Density-matrix conditions for borole in the Hubbard model

The molecule is C₄H₅B, with the SMILES B1C=CC=C1. Its five heavy atoms, numbered in that order, have one π orbital each, and the five bonds are 1–2–3–4–5 and 1–5. The Hamiltonian is H = −t Σ hᵢⱼ + Σ εᵢnᵢ + U Σ nᵢ↑nᵢ↓, where hᵢⱼ = Σσ (c†ᵢσ cⱼσ + h.c.) hops along a bond. Here t = 1 and U = 3, so energies are in units of t. The site energy εᵢ is 2.5 on boron 1, and 0 elsewhere.

We bound E₀, the lowest energy of this finite lattice model with four π electrons and any spin, by minimizing ⟨H⟩ under conditions that every two-electron density matrix obeys. The dual solutions are verified in interval arithmetic.

Bounds are rounded outwards (lower ones down, upper ones up). Gaps, gains and their percentages come from the printed numbers, and those marked ≤ are rounded up.

The Hückel levels are −1.769, −0.618, 0.089, 1.618 and 3.180, so four free electrons close a shell below a gap of 0.707. The best determinant found, which breaks spin symmetry with |n↑ − n↓| up to 0.72, gives E₀ ≤ −2.4620 and a numerical eigenvector of spin 0 over 100 determinants gives E₀ ≤ −2.8278, a correlation energy of 0.3658.

Averaged over spin rotations and the symmetry (2↔5, 3↔4), the one- and two-electron density matrices have 106 distinct entries, which fix ⟨H⟩ and are tied by ⟨Σnᵢ⟩ = 4 and ⟨c†c(Σnᵢ − 4)⟩ = 0. Condition D asks for ⟨A†A⟩ ≥ 0 for every combination A of products cc, which gives blocks of 15 singlet and 10 triplet pairs. Alone, it lets all 6 electron pairs take the ground state of two electrons with the one-body terms divided by 3. That energy is at least −0.9566 for a singlet and −0.7957 for a triplet, so E₀ ≥ 6×(−0.9566) = −5.7396. This puts 3.39 electrons in one orbital.

Q does the same for c†c†, and G for c†c less a constant, with 25 charge and 25 spin operators. T1 and T2 ask for ⟨A†A + AA†⟩ ≥ 0 with A made of ccc or of c†cc, in which three-electron terms cancel; T2 has 125 spin-½ and 50 spin-3/2 operators. Symmetry splits the blocks further.

conditions | largest block | seconds | E₀ ≥ | gap/correlation energy
DQ | 9 | 0.06 | −3.187 | 98%
DG | 13 | 0.1 | −2.8867 | 16%
DQG | 13 | 0.1 | −2.8768 | 13%
DQG + T1 | 20 | 0.2 | −2.8359 | 2.2%
DQG + T2 terms within a bond | 18 | 0.1 | −2.8768 | 13%
DQG + T2 terms on any two atoms | 33 | 0.2 | −2.8672 | 11%
DQG + T1 + T2 | 63 | 0.7 | −2.8295 | 0.46%

The optima found violate the missing conditions by these lowest eigenvalues, for A with a unit vector of coefficients over distinct products of spin orbitals.

optimum | Q (singlet, triplet) | G (charge, spin) | T1 (spin ½, 3/2) | T2 (spin ½, 3/2)
D | −0.91, −0.91 | −0.99, −3.4 | −0.98, −0.98 | −3.4, −3.4
DQ | imposed | −0.17, −0.15 | −0.092, −0.071 | −0.22, −0.17
DG | −0.038, −0.0014 | imposed | −0.039, −0.023 | −0.056, −0.028
DQG | imposed | imposed | −0.014, −0.014 | −0.024, −0.026
DQG + T1 | imposed | imposed | imposed | −0.0020, −0.0018

A most violated T2 operator at the DQG optimum has 0%, 61% and 39% of its weight on one, two and three atoms. Of the 0.0473 that T1 and T2 gain together, T1 alone brings 86% and T2 within bonds 0%. Taking one block out of DQG lowers its unrounded bound by 0.100 for D's singlets, 0.065 for G's spin block, 0.013 for G's charge block, 0.010 for Q's singlets and 0.002 for D's triplets, and by under 0.001 for Q's triplets. Some of the uncertified optimal moments compare with the symmetry-averaged trial state's as follows.

moment | DQ | DQG | all five | trial state
⟨n₁⟩ | 0.135 | 0.155 | 0.141 | 0.139
⟨n₂⟩ | 0.982 | 0.971 | 0.977 | 0.977
⟨n₃⟩ | 0.950 | 0.951 | 0.953 | 0.953
⟨n₁↑n₁↓⟩ | 0.0003 | 0.002 | 0.003 | 0.003
⟨n₂↑n₂↓⟩ | 0.082 | 0.093 | 0.100 | 0.100
⟨n₃↑n₃↓⟩ | 0.062 | 0.086 | 0.093 | 0.094
⟨h₁₂⟩ | 0.444 | 0.511 | 0.487 | 0.483
⟨h₂₃⟩ | 1.531 | 1.319 | 1.387 | 1.393
⟨h₃₄⟩ | 0.439 | 0.684 | 0.603 | 0.594
⟨S₁·S₂⟩ | −0.013 | −0.025 | −0.020 | −0.019
⟨S₂·S₃⟩ | −0.739 | −0.469 | −0.496 | −0.500
⟨S₃·S₄⟩ | −0.068 | −0.172 | −0.137 | −0.134
natural occupation 1 | 1.859 | 1.871 | 1.868 | 1.868
natural occupation 2 | 1.778 | 1.552 | 1.621 | 1.629
natural occupation 3 | 0.215 | 0.442 | 0.379 | 0.373
natural occupation 4 | 0.141 | 0.130 | 0.130 | 0.130

As the electron number N varies, the first three rungs give these lower bounds.

N | best determinant | trial spin | E₀ ≤ | DQ | DG | DQG | last gap/correlation energy
2 | −2.84403 | 0 | −3.10222 | −3.10223 | −3.10223 | −3.10223 | ≤0.01%
3 | −2.907 | 1/2 | −3.211 | −3.431 | −3.302 | −3.275 | 21%
4 | −2.4620 | 0 | −2.8278 | −3.187 | −2.8867 | −2.8768 | 13%
5 | −0.688 | 1/2 | −1.209 | −1.759 | −1.508 | −1.382 | 33%
6 | 1.245 | 0 | 0.747 | 0.343 | 0.523 | 0.717 | 6.0%